Bounds on the width of the lowest band of a planar rotor in the potential −3 cos φ + 3 cos 3φ

A planar rotor has H = (n − g)² + V in units of its rotational constant, with V = −3 cos φ + 3 cos 3φ and n = −i d/dφ on functions of period 2π. A flux of g quanta threads its ring. V has local minima of −4.62 at φ ≈ ±0.955; a local minimum of 0 at φ = π; a local maximum of 0 at φ = 0; local maxima of 4.62 at φ ≈ ±2.19. Bound the width of the lowest band, Δ, which is the ground energy at g = ½ minus that at g = 0.

Bounds, including derived ones, are rounded outwards (lower ones down, upper ones up). The relative width of Δ's interval comes from the printed numbers.

Gauging g away makes ψ periodic at g = 0 and antiperiodic at g = ½. Let E₀ be the lowest periodic level, and E₊ and E₋ the lowest even and odd antiperiodic ones, so that Δ = min(E₊, E₋) − E₀. In z = cos φ, V = 12z³ − 12z. Each of these states has the sign of a known function G, so μₜ = ∫zᵗ Gψ dφ are moments of a positive measure (Handy and Bessis). Write (H − E)Gh = GR, with primes for d/dz. Then ∫GRψ = 0 for h = zᵗ is their recursion, and their Hankel minors are nonnegative.
For E₀, with G = 1 and μ₀ = 1:
  R = (z² − 1)h″ + zh′ + (12z³ − 12z − E)h
  12μₜ₊₃ − 12μₜ₊₁ + [t² − E]μₜ − t(t − 1)μₜ₋₂ = 0
  μ₃ = (E + 12μ₁)/12
  μ₄ = (−μ₁ + Eμ₁ + 12μ₂)/12
  μ₅ = (2 + E + 12μ₁ − 4μ₂ + Eμ₂)/12
  μ₂μ₄ − μ₃² = (−E² − 24Eμ₁ − 144μ₁² − 12μ₁μ₂ + 12Eμ₁μ₂ + 144μ₂²)/144 ≥ 0
For E₊, with G = cos(φ/2) and μ₀ = 1:
  R = (z² − 1)h″ + (2z − 1)h′ + (12z³ − 12z + 0.25 − E)h
  12μₜ₊₃ − 12μₜ₊₁ + [0.25(2t + 1)² − E]μₜ − tμₜ₋₁ − t(t − 1)μₜ₋₂ = 0
  μ₃ = (−1 + 4E + 48μ₁)/48
  μ₄ = (4 − 9μ₁ + 4Eμ₁ + 48μ₂)/48
  μ₅ = (7 + 4E + 56μ₁ − 25μ₂ + 4Eμ₂)/48
  μ₂μ₄ − μ₃² = (−1 + 8E − 16E² + 96μ₁ − 384Eμ₁ + 192μ₂ − 2304μ₁² − 432μ₁μ₂ + 192Eμ₁μ₂ + 2304μ₂²)/2304 ≥ 0
For E₋, with G = sin(φ/2) and μ₀ = 1:
  R = (z² − 1)h″ + (2z + 1)h′ + (12z³ − 12z + 0.25 − E)h
  12μₜ₊₃ − 12μₜ₊₁ + [0.25(2t + 1)² − E]μₜ + tμₜ₋₁ − t(t − 1)μₜ₋₂ = 0
  μ₃ = (−1 + 4E + 48μ₁)/48
  μ₄ = (−4 − 9μ₁ + 4Eμ₁ + 48μ₂)/48
  μ₅ = (7 + 4E + 40μ₁ − 25μ₂ + 4Eμ₂)/48
  μ₂μ₄ − μ₃² = (−1 + 8E − 16E² + 96μ₁ − 384Eμ₁ − 192μ₂ − 2304μ₁² − 432μ₁μ₂ + 192Eμ₁μ₂ + 2304μ₂²)/2304 ≥ 0

An h with R > 0 contradicts this, and so excludes E. For G = 1 and E = −1.6,
  h = −z⁵ + 50z⁴ + 60z³ − 40z² − 110z − 40
  h′ = −5z⁴ + 200z³ + 180z² − 80z − 110
  h″ = −20z³ + 600z² + 360z − 80
  R = −12z⁸ + 600z⁷ + 732z⁶ − 1106.6z⁵ − 1160z⁴ + 656z³ + 496z² − 166z + 16
R is positive for −1 < z < 1, with minimum 2.2 at z ≈ 0.884. Here h changes sign at z ≈ −0.487. Kept only where h < 0, so that hR < 0, the test function is a trial state of energy below E, so E₀ < −1.6.
For G = cos(φ/2) and E = −2.5,
  h = −z³ + z + 0.8
  h′ = −3z² + 1
  h″ = −6z
  R = −12z⁶ + 24z⁴ − 5.15z³ − 9z² + 1.15z + 1.2
R is positive for −1 < z < 1, with minimum 0.088 at z ≈ 0.604. As h > 0 too, the local energy E + R/h exceeds E, and E₊ > −2.5 (Barta).
The table has the best bounds found as more moments are used, each with an exactly checked h. Diagonalization guides the search for E.

moments up to | E₀ | E₊ | E₋ | Δ | seconds
z⁴ | [−4.4, 0.8] | [−4.4, 0.8] | [−3.3, 4.8] | ≤ 5.2 | 0.1
z⁶ | [−2.6, 0.1] | [−2.35, −1.1] | [−2.1, 1.8] | ≤ 1.5 | 0.1
z⁸ | [−2.30, −1.74] | [−2.20, −1.88] | [−1.20, −0.93] | ≤ 0.42 | 0.1
z¹⁰ | [−2.034, −2.010] | [−2.033, −2.006] | [−1.057, −1.015] | ≤ 0.028 | 0.1
z¹² | [−2.0240, −2.0197] | [−2.02036, −2.01949] | [−1.0375, −1.0326] | ≤ 0.00451 | 0.1
z¹⁶ | [−2.0218485, −2.0218451] | [−2.0199890, −2.0199845] | [−1.035360, −1.0353490] | [0.0018561, 0.0018640] | 0.2
z²⁰ | [−2.02184682, −2.02184679] | [−2.01998685, −2.01998683] | [−1.03535400, −1.03535399] | [0.00185994, 0.00185999] | 0.3

The last interval for Δ has a width of 2.7×10⁻⁵ times its midpoint. At g = ½ the ground state is even about φ = 0 in this gauge, and the first excitation energy lies in [0.98463283, 0.98463286].

The same method gives Δ as the moment of inertia is scaled, with V and the unit of energy kept.

factor | Δ
0.5 | [0.02823393, 0.02823463]
1 | [0.00185994, 0.00185999]
2 | [0.00004201498, 0.00004201574]
3 | [0.0000021487, 0.0000021498]